Barta bounds for the 3pπ level of NBe¹⁰⁺ at R = 1.5

An electron in ℝ³ has H = −½Δ − 7/r_A − 4/r_B in atomic units, with A and B fixed 1.5 apart. With ξ = (r_A+r_B)/1.5 and η = (r_B−r_A)/1.5, 3pπ is ρe^(iφ)f(ξ)g(η), in cylindrical ρ and φ, where f has one node and g has no node. We enclose its energy E without any integral.

Bounds are rounded outwards (lower ones down, upper ones up). Gaps come from the printed bounds.

For E = −(8/9)p², 2r_Ar_B(H−E) acts on fg as the sum of
X = −(ξ²−1)∂² − 4ξ∂ + p²(ξ²−1) − 16.5ξ and Y = −(1−η²)∂² + 4η∂ + p²(1−η²) − 4.5η.
X's second eigenvalue α and Y's lowest β grow with p and cancel at 3pπ, so α + β ≥ 0 at some p proves E ≥ −(8/9)p². Barta's inequality, applied between the nodes, keeps them within the ranges of Xf/f and Yg/g for trial functions with the right numbers of nodes. These ratios have poles unless Xf and Yg vanish at the nodes.

From below, take p = 2.28, t = (ξ−1)/(ξ+1) in [0,1), and f = (ξ+1)^(1.62) e^(−2.28ξ)h(t). Then Xf/f has the term (4.56×3.62 − 16.5)ξ ≥ 0.0072, and the rest is −10.627 − 4.244t − [t(1−t)²h″ + (2 − 7.88t − 3.24t²)h′]/h. Put h = (t−0.234)exp(∫v dt) with v = ℓ + (t−0.234)(−0.01), where ℓ ≈ 0.078 has the least degree that makes Xf vanish at 0.234. That makes the rest
−2.240 − 0.056t − 0.020t² − 0.012t³ + 0.002t⁴ − 0.0001t⁵,
which runs from −2.240 at t = 0 to −2.327 at 1. Adding the ξ term's 0.0072, α ≥ −2.32.
Put g = exp(∫v dη) with v = 1.21 + 0.68η. Then Yg/g = 5.198 − 4.5η − 5.198η² − (1−η²)(2.144 + 1.646η + 0.462η²) + 4η(1.21 + 0.68η)
= 3.054 − 1.306η − 0.797η² + 1.646η³ + 0.462η⁴,
whose turning and end values are 2.380 at η = −1, 3.356 at −0.40, 2.399 at 0.61 and 3.060 at 1. So β ≥ 2.38, α + β ≥ 0.06, and E ≥ −(8/9)(2.28)² ≥ −4.621. Here and below, coefficients are shown rounded, but each step and value uses the exact ones.

From above, take p = 2.25, and f = (ξ+1)^(1.66) e^(−2.25ξ)h(t). Then Xf/f has the term (4.5×3.66 − 16.5)ξ ≤ −0.03, and the rest is −10.79 − 4.4156t − [t(1−t)²h″ + (2 − 7.68t − 3.32t²)h′]/h. Put h = (t−0.239)exp(∫v dt) with v = ℓ + (t−0.239)(−0.01), where ℓ ≈ 0.0909 has the least degree that makes Xf vanish at 0.239. That makes the rest
−2.6084 − 0.0177t + 0.0104t² − 0.0157t³ + 0.0021t⁴ − 0.0001t⁵,
which runs from −2.6084 at t = 0 to −2.6295 at 1. Adding the ξ term's −0.03, α ≤ −2.638.
Put g = exp(∫v dη) with v = 1.51 + 0.26η. Then Yg/g = 5.0625 − 4.5η − 5.0625η² − (1−η²)(2.5401 + 0.7852η + 0.0676η²) + 4η(1.51 + 0.26η)
= 2.5224 + 0.7548η − 1.55η² + 0.7852η³ + 0.0676η⁴,
whose turning and end values are −0.5000 at η = −1, 2.6317 at 0.33, 2.5616 at 0.86 and 2.5800 at 1. So β ≤ 2.632, α + β ≤ −0.006, and E ≤ −(8/9)(2.25)² ≤ −4.500.

At p = 2.28, α's floor −2.32 becomes −5.63 with the node 0.234 at 0.224, −3.26 with the node 0.234 at 0.244 and −2.27 without the coefficient −0.01. At p = 2.28, β's floor 2.38 becomes −1.78 without the coefficient 1.21 and −0.34 without the coefficient 0.68. A floor can rise here because the certificate's numbers were rounded. Without (ξ+1)^(1.62), Xf/f would fall like −7.38ξ and give no bound.

Tuning p, the nodes and the polynomials in the two exponents, of the listed degrees in t and η, gives these bounds on E. It starts from a fit to the finite-difference results below. The slack is how far the floors lie under α and β at the true p.
degrees | lower | upper | gap/(−E) | slack under α, β | time
1, 0 | −7.00 | −3.77 | 71% | 0.004, 7 | 70 ms
1, 1 | −5.32 | −4.47 | 19% | 0.004, 3 | 70 ms
2, 2 | −4.584 | −4.511 | 1.6% | 0.0003, 0.2 | 90 ms
2, 3 | −4.536 | −4.525 | 0.24% | 0.0003, 0.03 | 80 ms
3, 4 | −4.52807 | −4.52751 | 0.012% | <10⁻⁶, 0.0009 | 90 ms
4, 6 | −4.52792 | −4.52777 | 0.0033% | <10⁻⁶, 0.0003 | 0.1 s
5, 8 | −4.5278582 | −4.5278519 | 0.00014% | <10⁻⁶, 2×10⁻⁵ | 0.2 s

Finite differences, uncertified, give E ≈ −4.52785 and α = −β ≈ −2.570, with f vanishing at t ≈ 0.238. At degree 2, the best Yg/g touches its floor at −1.00 (weight 0.09) and 0.61 (weight 0.91), the weights being the Lagrange multipliers of the search for the highest floor. As a distribution these have ⟨η⟩ = 0.47 and ⟨η²⟩ = 0.43, against the true 0.49 and 0.36.